The Hartree–Fock weight in F₂CC, from energy moments

F₂CC is planar (yz), with C–C′ in that order along the twofold axis z. It has C–F = 1.31 Å, C–C′ = 1.35 Å and ∠FCC′ = 123°. Ĥ is the Coulomb Hamiltonian of 22 electrons (8 more are frozen) in 13 orbitals: 4a₁² 2b₂² 5a₁² 6a₁² 3b₂² 1b₁² 7a₁² 1a₂² 4b₂² 8a₁² 2b₁² of Hartree–Fock (RHF) in cc-pVDZ, and the lowest 2 of the 5 virtual combinations closest to the STO-3G space. Its rounded integrals define a finite-basis problem, not the continuum one. Energies are in mEh, with totals counted from E(RHF) = −274.447 Eh. The Fock levels are 4a₁ −1742 (80% on F), 2b₂ −1681 (87% on F), 5a₁ −1079 (42% on C), 6a₁ −897 (66% on F), 3b₂ −832 (80% on F), 1b₁ −795 (79% on F), 7a₁ −728 (87% on F), 1a₂ −723 (100% on F), 4b₂ −700 (100% on F), 8a₁ −494 (89% on C′), 2b₁ −414 (54% on C′), 5b₂ 93 (87% on C′) and 3b₁ 229 (48% on C). Percentages are uncertified weights of orbitals on sets of like atoms and, below, of vectors in excitations i → a of the RHF determinant (only the largest are listed).

ψ is the lowest of 635 ¹A₁ states (in C₂v), with energy E₀. Bound w = |⟨Φ|ψ⟩|², for the RHF determinant Φ, from its Lanczos coefficients a_k (diagonal) and b_k, which encode its energy moments, and a sharp floor under the second level. Bounds are rounded outwards. Widths are taken from the printed bounds; other table entries, intermediate steps and diagnostics use unrounded values.

As exceptions, (V/D)², the share of the variance and the share of the slack come from the printed numbers.

The second ¹A₁ level (71% 2b₁² → 5b₂²), rounded down, is β = 284. A verified Cholesky factorization of Ĥ − β plus a rank-one term proves that only ψ lies below it (this step needs the whole matrix, and is not timed below). So w is Φ's whole weight below 284. These are the heaviest excitations in ψ, each with the norm V and mean energy D of its part of ĤΦ, and the first-order weight (V/D)² (all uncertified):
excitation | coupling V | energy D | (V/D)² | weight in ψ
2b₁² → 3b₁² | 131 | 671 | 0.038 | 0.032
8a₁² → 5b₂² | 54 | 377 | 0.021 | 0.013
1b₁ 2b₁ → 3b₁² | 44 | 1112 | 0.0016 | 0.0023
7a₁ 8a₁ → 5b₂² | 26 | 746 | 0.0012 | 0.0017
5a₁ 8a₁ → 5b₂² | 36 | 951 | 0.0014 | 0.0013

Their V² make up 58% of the variance, b₁² = 203.95². With a₁ = 0, Cantelli's inequality gives w ≥ 284²/(284² + 203.95²) ≈ 0.659. Next, a₂ = 1112.48, so the Ritz values are 556.24 ∓ √(556.24² + 203.95²) = −36.21 and 1148.69. As E₀ is below the first, averaging (Ĥ − 1148.69)² in Φ gives w ≤ (203.95² + 1148.69²)/1184.90² ≈ 0.970 (Gauss). For the other side, the pivots of the Lanczos matrix minus β start from d₁ = −284, with d₂ = 1112.48 − 284 + 203.95²/284 = 974.9. Closing the chain with a* = β + b₂²/d₂ = 284 + 691.74²/974.9 = 774.8 makes β an eigenvalue, with the levels −67.9, 284 and 1671.2 (Gauss–Radau) and the lowest eigenvector (1, −0.3329, 0.2733). No spectrum with these moments has less weight below β (Chebyshev–Markov–Stieltjes), so w ≥ 1/(1 + 0.3329² + 0.2733²) ≈ 0.843.

Repeating this for 10 steps (5 ms to find a_k and b_k), the lowest levels also enclose E₀ (Lehmann, Ritz). The last column uses the uncertified w = 0.94063:
k | a_k | b_k | d_k | a* | E₀ ≥ | E₀ ≤ | w ≥ | w ≤ | width/(1 − w)
1 | 0 | 204 | −284 | 138 | −146.5 | 0 | 0.659 | 1 | 5.7
2 | 1112 | 692 | 975 | 775 | −68.0 | −36.2 | 0.843 | 0.970 | 2.1
3 | 2464 | 1345 | 1690 | 1354 | −53.5 | −43.1 | 0.900 | 0.955 | 0.93
4 | 3519 | 1672 | 2165 | 1575 | −49.0 | −45.2 | 0.924 | 0.947 | 0.39
5 | 4802 | 2340 | 3226 | 1981 | −47.3 | −45.8 | 0.9347 | 0.9446 | 0.17
6 | 4556 | 2535 | 2575 | 2779 | −46.78 | −46.11 | 0.9379 | 0.9433 | 0.091
7 | 5115 | 2050 | 2336 | 2083 | −46.58 | −46.28 | 0.9396 | 0.9422 | 0.044
8 | 3961 | 2112 | 1878 | 2661 | −46.51 | −46.36 | 0.9401 | 0.9416 | 0.025
9 | 4213 | 1937 | 1552 | 2702 | −46.485 | −46.423 | 0.94037 | 0.94107 | 0.012
10 | 5019 | 2435 | 2317 | 2843 | −46.475 | −46.445 | 0.94048 | 0.94085 | 0.0062

At k = 3, 74% of the slack is in the lower bound, whose spectrum puts 0.078 at 284. The true second level has 0.0020, and the heaviest excited levels have 0.0062 at 325 (64% 8a₁² → 5b₂²), 0.025 at 662 (80% 2b₁² → 3b₁²) and 0.0036 at 844 (39% 7a₁ 8a₁ 2b₁ → 5b₂² 3b₁), uncertified. Lowering β to 119 or 20 would leave w ≥ 0.789 or 0.415. Knowing E₀ = −46.46 would give Eckart's w ≥ 284/330.46 ≈ 0.859, and Gordon's w ≤ 1/(1 + (46.46/203.95)²) ≈ 0.951, and then [0.924, 0.944] at k = 2, [0.9356, 0.9421] at k = 3 and [0.9391, 0.9415] at k = 4.

Varying C–F, with new orbitals each time:
C–F | b₁ | a₂ | b₂ | β | w ≥ (Cantelli) | w at k = 2 | w later | heaviest excitation
1.10 Å | 203 | 1362 | 845 | 258 | 0.618 | [0.833, 0.980] | [0.9495, 0.9534] at k = 7 | 2.0% 2b₁² → 3b₁²
1.31 Å | 204 | 1112 | 692 | 284 | 0.659 | [0.843, 0.970] | [0.9396, 0.9422] at k = 7 | 3.2% 2b₁² → 3b₁²
1.50 Å | 204 | 1049 | 623 | 275 | 0.645 | [0.842, 0.967] | [0.9372, 0.9416] at k = 6 | 3.5% 2b₁² → 3b₁²